Barta and Temple with polynomials for a Coulomb-plus-quadratic potential in a disc

(a) A particle in the unit disc, with ψ = 0 on the boundary, has H = −∇² + V with V = 2r² − 3/r (ħ²/2m = 1). E₀ is its lowest energy with angular momentum ℓ = 1. Enclose E₀.
(b) As in (a), with V = 2r² − 4/r.

Bounds are rounded outwards (lower ones down, upper ones up), the second level without V is rounded down, and energy variances are rounded up. Gaps and percentages come from the rounded numbers as printed.

(a) Writing ψ = re^(iθ)f(r) makes f a radial function in 4 dimensions, with ∇²f = f″ + 3f′/r and weight r³.

If f > 0 inside, Barta's inequality gives E₀ ≥ inf U, where U = Hf/f.

For f = (1 − r)(1 − 3r/5) = 1 − 8r/5 + 3r²/5, Hf = 9/(5r) − 9r/5 + 2r² − 16r³/5 + 6r⁴/5, and
  r(5 − 3r)(U − 49/6) = 9 − 191r/6 + 49r²/2 + 10r³ − 6r⁴ = (r − 1/2)²[(1 − r)(2 + 6r) + 47/12] + (289/12)(r − 19/34)² ≥ 0
so E₀ ≥ 49/6 > 8.166.

Without V the second level of this sector is j² > 49, with j the second zero of the Bessel function of order 1. As for hydrogen, −(1/6)∇² − 3/r ≥ −1²/(1/6) = −6, which leaves 5/6 of the kinetic energy. As
  V + 3/r = 2r² ≥ 0
H's second level is E₁ ≥ 245/6 − 6 > 34 = ρ. If E₁ ≥ ρ, then (H − E₀)(H − ρ) ≥ 0, so a state of mean energy η < ρ and variance σ² gives Temple's bounds η − σ²/(ρ − η) ≤ E₀ ≤ η.

For f = 1 − 9r/8 − r²/4 + 3r³/8, (H − 9)f = 3/(8r) − 29/8 + 21r/4 + 25r²/8 − 45r³/8 − r⁴/2 + 3r⁵/4. Averaging over the normalized measure, ⟨rⁿ⟩ = 4/(n + 4). Then
  ‖f‖² = ⟨1 − 9r/4 + 49r²/64 + 21r³/16 − 25r⁴/32 − 3r⁵/16 + 9r⁶/64⟩ = 1 − 9/5 + 49/96 + 3/4 − 25/64 − 1/12 + 9/160 = 41/960
  (f, (H − 9)f) = ⟨3/(8r) − 259/64 + 591r/64 − 111r²/64 − 189r³/16 + 449r⁴/64 + 249r⁵/64 − 181r⁶/64 − 3r⁷/8 + 9r⁸/32⟩ = 1/2 − 259/64 + 591/80 − 37/32 − 27/4 + 449/128 + 83/48 − 181/160 − 3/22 + 3/32 = −53/21120
  ‖(H − 9)f‖² = ⟨9/(64r²) − 87/(32r) + 1093/64 − 1143r/32 + 11r²/16 + 2343r³/32 − 2887r⁴/64 − 1467r⁵/32 + 2329r⁶/64 + 165r⁷/16 − 131r⁸/16 − 3r⁹/4 + 9r¹⁰/16⟩ = 9/32 − 29/8 + 1093/64 − 1143/40 + 11/24 + 2343/56 − 2887/128 − 163/8 + 2329/160 + 15/4 − 131/48 − 3/13 + 9/56 = 857/24960
so η = 9 + (−53/21120)/(41/960) = 8065/902 and σ² = (857/24960)/(41/960) − (53/902)² < 0.801. Thus E₀ ≥ 8065/902 − 0.801/(34 − 8065/902) > 8.909.

So 8.909 ≤ E₀ ≤ 8.942, a gap of 0.22% of the kinetic energy (15.0). Numerically (uncertified) E₀ ≈ 8.9243. On the same scale the lower bounds 8.166 and 8.909 miss it by 5.1% and 0.10%, and the upper by 0.12%.

(b) For f = (1 − r)(1 − 3r/5) = 1 − 8r/5 + 3r²/5, Hf = 4/(5r) + 8/5 − 12r/5 + 2r² − 16r³/5 + 6r⁴/5, and
  r(5 − 3r)(U − 6) = 4 − 18r + 18r² + 10r³ − 6r⁴ = (r − 1/3)²[6r(1 − r) + 12] + (32/3)(r − 1/2)² ≥ 0
so E₀ ≥ 6.

As for hydrogen, −(1/5)∇² − 4/r ≥ −(4/3)²/(1/5) = −80/9, which leaves 4/5 of the kinetic energy. As
  V + 4/r = 2r² ≥ 0
H's second level is E₁ ≥ 196/5 − 80/9 > 30 = ρ.

For f = 1 − 8r/5 + 3r²/5, (H − 7)f = 4/(5r) − 27/5 + 44r/5 − 11r²/5 − 16r³/5 + 6r⁴/5. Averaging over the normalized measure, ⟨rⁿ⟩ = 4/(n + 4). Then
  ‖f‖² = ⟨1 − 16r/5 + 94r²/25 − 48r³/25 + 9r⁴/25⟩ = 1 − 64/25 + 188/75 − 192/175 + 9/50 = 31/1050
  (f, (H − 7)f) = ⟨4/(5r) − 167/25 + 448r/25 − 488r²/25 + 28r³/5 + 5r⁴ − 96r⁵/25 + 18r⁶/25⟩ = 16/15 − 167/25 + 1792/125 − 976/75 + 16/5 + 5/2 − 128/75 + 36/125 = −7/750
  ‖(H − 7)f‖² = ⟨16/(25r²) − 216/(25r) + 1081/25 − 2464r/25 + 2402r²/25 − 56r³/25 − 1611r⁴/25 + 176r⁵/5 + 124r⁶/25 − 192r⁷/25 + 36r⁸/25⟩ = 32/25 − 288/25 + 1081/25 − 9856/125 + 4804/75 − 32/25 − 1611/50 + 704/45 + 248/125 − 768/275 + 12/25 = 521/24750
so η = 7 + (−7/750)/(31/1050) = 1036/155 and σ² = (521/24750)/(31/1050) − (49/155)² < 0.614. Thus E₀ ≥ 1036/155 − 0.614/(30 − 1036/155) > 6.6575.

So 6.6575 ≤ E₀ ≤ 6.6839, a gap of 0.17% of the kinetic energy (15.2). Numerically (uncertified) E₀ ≈ 6.67708. On the same scale the lower bounds 6.0000 and 6.6575 miss it by 4.5% and 0.13%, and the upper by 0.045%.